Weighted clusters for the transverse-field Ising ferromagnet on the body-centred cubic lattice, h = 8

Spins 1/2 with Pauli matrices X, Y, Z sit on the infinite body-centred cubic lattice. Its 3D cell has one site (A), and A(1,0,0) is A shifted by (1,0,0) cells. Each cell's four bonds are equivalent, with J = −1: A–A(1,0,0), A–A(0,1,0), A–A(0,0,1), A–A(1,1,1).
H = Σ J ZᵢZⱼ − h Σ Xᵢ counts each bond once, with h = 8. Bound the ground-state energy per site, e.

Bounds are rounded outwards (lower ones down, upper ones up). Gaps and percentages come from the printed numbers.

Let z be the mean of ⟨ZZ⟩ over the bonds and x that of ⟨X⟩ over the sites. Then e = −4z − 8x. A site's X term anticommutes with its half of its bonds, of norm 4. Their squares add, so e ≥ −√(8² + 4²) ≥ −8.9443.

Any state bounds e from above. These repeat a unit along the given cell vectors, perhaps with commuting or disjoint gates on top, so that interval arithmetic can evaluate them on the infinite lattice.
optimized unit | repeated by | e ≤
one unentangled spin | (1,0,0) (0,1,0) (0,0,1) | −8 + 10⁻⁶
one spin with 4 commuting gates exp(−iθSᶻSᶻ), one a bond, in local axes | (1,0,0) (0,1,0) (0,0,1) | −8.1224
one 16-site cluster | (2,2,2) (2,−1,0) (1,2,−1) | −8.0645
one 16-site cluster joined by four 4-site gates | (2,2,2) (2,−1,0) (1,2,−1) | −8.0938

For Anderson's cluster bound, spread one cell's total couplings, −4 for z and −8 for x, over the matching terms in a cluster, to make an operator W. Averaged over its symmetry copies, ⟨W⟩ = e in the ground state, so e ≥ λ for its lowest eigenvalue λ. The weights can be tuned, and other terms added with weights that cancel over equivalent places, since neither changes that average. These are six of 43 clusters tried with tuned weights, each the best trade-off of bound and simplicity in its size range, except IV, picked as a weaker contrast:
I, A with four of its eight neighbours: A, A(−1,0,0), A(0,−1,0), A(0,0,−1), A(1,1,1)
II, A with six of its eight neighbours: A, A(0,−1,0), A(0,0,−1), A(1,1,1), A(0,1,0), A(0,0,1), A(−1,−1,−1)
III, A with its eight neighbours: A, A(1,0,0), A(−1,0,0), A(0,1,0), A(0,−1,0), A(0,0,1), A(0,0,−1), A(1,1,1), A(−1,−1,−1)
IV, a bond with eight of its 14 neighbours: A, A(1,0,0), A(−1,0,0), A(2,0,0), A(0,1,0), A(0,0,1), A(1,−1,0), A(1,0,−1), A(−1,−1,−1), A(2,1,1)
V, A with seven of its eight neighbours and three further sites: A, A(−1,0,0), A(0,−1,0), A(0,0,−1), A(1,1,1), A(0,1,0), A(0,0,1), A(−1,−1,−1), A(−1,−1,0), A(−1,0,−1), A(0,1,1)
VI, a square with ten of its 22 neighbours: A, A(1,0,0), A(1,1,0), A(0,1,0), A(0,0,−1), A(1,1,1), A(−1,0,0), A(0,−1,0), A(2,1,0), A(1,2,0), A(0,0,1), A(1,1,−1), A(−1,−1,−1), A(2,2,1)

The table has certified lower bounds on e, with the number of free weights in brackets. The gap is from a row's best bound to the best trial state's energy, relative to that energy's magnitude, 8.1224.
cluster | sites | bonds | equal weights | tuned weights | added pair terms | added three-site terms | gap | seconds
I | 5 | 4 | −8.6514 | −8.3867 (1) | none free | none free | 3.3% | 0.1
II | 7 | 6 | −8.6292 | −8.2882 (1) | none free | none free | 2.0% | 0.4
III | 9 | 8 | −8.6262 | −8.2322 (1) | none free | none free | 1.4% | 0.7
IV | 10 | 9 | −8.5947 | −8.2851 (4) | −8.2581 (14) | −8.2579 (39) | 1.7% | 5
V | 11 | 19 | −8.3436 | −8.2358 (9) | −8.2171 (37) | −8.2165 (222) | 1.2% | 51
VI | 14 | 16 | −8.5314 | −8.2119 (3) | −8.1917 (20) | not run | 0.85% | 19
On VI, tuned weights close 78% of the gap from −8.5314 and added pair terms 4.9%. The 9 sites of III beat the 10 of IV by 0.0257.

Number the sites of III from 1 to 9. Each row's terms share its weight evenly.
for | terms | equal weight | mean in a ground state of that W | tuned weight
z | 1–2, 1–3, 1–4, 1–5, 1–6, 1–7, 1–8, 1–9 | −4 | 0.342 | −4
x | 1 | −8/9 | 0.680 | −5.7
x | 2, 3, 4, 5, 6, 7, 8, 9 | −64/9 | 0.936 | −2.3
Equal weights let x be 0.680 on site 1 but 0.936 on the equivalent site 2. Tuning gives these two terms the weights −5.7 and −0.29, and both means become 0.946 in a mixture of the tuned W's lowest states. With these rounded weights, interval Cholesky factorization proves W ≥ −8.2322, so e ≥ −8.2322.

The best lower bound is the table's entry for VI with added pair terms, whose certificate isn't printed. So −8.1917 ≤ e ≤ −8.1224, which is 0.1224 to 0.1917 below the unentangled state's −8. Quantum Monte Carlo on 1000 sites at temperature 1/10 gives an uncertified −8.1316 ± 0.0030, 87% of the way from the lower bound to the upper.
uncertified mean | optimum of cluster VI | best trial state | difference × coefficient in e
z | 0.1353 | 0.0600 | 0.3012
x | 0.9564 | 0.9853 | −0.2312
The last column adds up to 0.0700, which differs from cluster VI's gap of 0.0693 as its optimum's means are only approximate.

Retuning cluster III, without added terms, at other values of h gives these bounds, beside its uncertified means:
h | e ≥ | z | x
2 | −4.2512 | 0.94 | 0.25
4 | −5.0268 | 0.72 | 0.53
6 | −6.4229 | 0.35 | 0.84
10 | −10.1580 | 0.10 | 0.97
12 | −12.1198 | 0.07 | 0.99
16 | −16.0808 | 0.05 | 0.99
Used as a trial state at another h, the original ground state has energy e + (−x)(h − 8), which can't be below that row's bound. Since e ≤ −8.1224, h = 16 gives x ≤ (−16.0808 + 8.1224)/(−8) ≤ 0.995 and h = 6 gives x ≥ (−6.4229 + 8.1224)/2 ≥ 0.849.